An exciton in one subband of a thick well

The attraction v is the mean of 1/√(r² + z²) over a Gaussian separation z with standard deviation w = 1. In excitonic units the relative motion in the continuum plane has H = −½∇² + V, with V = −v. Enclose E, the third level with angular momentum m = 1.

Bounds are rounded outwards (lower ones down, upper ones up), and coefficients so as to lower each tangent and raise the parabola. Gaps and percentages come from the printed numbers.

On radial functions, with measure r dr, H = −½(d²/dr² + (1/r)d/dr) + 0.5/r² + V. Near 0, v ≈ 0.7979 ln(2.119/r), and far out v ≈ 1/r − 0.5/r³. Since V ≥ −1/r, the Coulomb level with two nodes, n = 7/2, gives E ≥ −1²/(2·3.5²) = −2/49. V is convex in 1/r, so it lies above its tangent at r = 12, −0.00057 − 0.9899/r. Hence E ≥ −0.00057 − 0.9899²/(2·3.5²) ≥ −0.04057. V is concave in r², so it lies below the parabola −0.04051 + 0.000009861r² that touches at r = 37. Its frequency is ω = √0.000019722, so E ≤ −0.04051 + 6ω ≤ −0.01386.

Some values, each from the unrounded v:
r | r·v | V | tangent | parabola
0.6 | 0.663 | −1.10 | −1.65 | −0.0405
2 | 0.913 | −0.457 | −0.496 | −0.0405
5 | 0.982 | −0.196 | −0.199 | −0.0403
10 | 0.995 | −0.0995 | −0.0996 | −0.0395
20 | 0.999 | −0.0499 | −0.0501 | −0.0366
30 | 0.999 | −0.0333 | −0.0336 | −0.0316
50 | 1.00 | −0.0200 | −0.0204 | −0.0159
100 | 1.00 | −0.0100 | −0.0105 | 0.0581

Temple's E ≥ ⟨H⟩ − variance/(ρ − ⟨H⟩) needs a floor ρ under all but three levels of m = 1. The tangent at r = 20, with n = 9/2, gives −0.00013 − 0.9963²/(2·4.5²) ≥ −0.02464. That is used as ρ.

Lehmann's and Ritz's bounds from r (1 + αr)exp(−αr), with a geometric sequence of α chosen afresh in each row. The moments (uncertified) are Ritz's, and the variance is that of the mixture with the highest Temple bound. Gaps are relative to the binding at the best upper bound.
functions | first α | ratio | ⟨r⟩ | ⟨v⟩ | variance | lower | upper | gap/binding | seconds, given the α
3 | 0.15 | 2 | 24.2 | 0.0542 | 5.8e-5 | −0.0413 | −0.0359 | 0.14 | 0.01
4 | 0.08 | 2 | 21.1 | 0.0664 | 5.8e-5 | −0.0413 | −0.0372 | 0.11 | 0.1
5 | 0.2 | 1.5 | 20.5 | 0.0694 | 1.3e-5 | −0.03834 | −0.03750 | 0.022 | 0.01
7 | 0.2 | 1.5 | 20.2 | 0.0705 | 3.8e-6 | −0.03775 | −0.03755 | 0.0053 | 0.02
10 | 0.09 | 1.5 | 19.5 | 0.0720 | 2.6e-7 | −0.037690 | −0.037672 | 4.8e-4 | 0.02
14 | 0.2 | 1.3 | 19.5 | 0.0721 | 5.2e-8 | −0.0376783 | −0.0376766 | 4.5e-5 | 0.04
19 | 0.1 | 1.3 | 19.5 | 0.0721 | 7.2e-10 | −0.037677134 | −0.037677083 | 1.4e-6 | 0.04

So −0.037677134 ≤ E ≤ −0.037677083. Half of the variance comes from r < 3.0 with three functions, and from r < 22 with 19. Relative to the binding energy, the earlier lower bounds fall short of the best upper one by 8.3% (Coulomb) and 7.7% (tangent).

Varying w:
w | tangent | parabola | lower | upper
0.35 | −0.0408 | −0.01387 | −0.039942 | −0.039938
0.7 | −0.04069 | −0.01386 | −0.038690 | −0.038688
1 | −0.04057 | −0.01386 | −0.037678 | −0.037677
1.4 | −0.04033 | −0.01385 | −0.036460 | −0.036457
2.8 | −0.03907 | −0.0138 | −0.033097 | −0.033096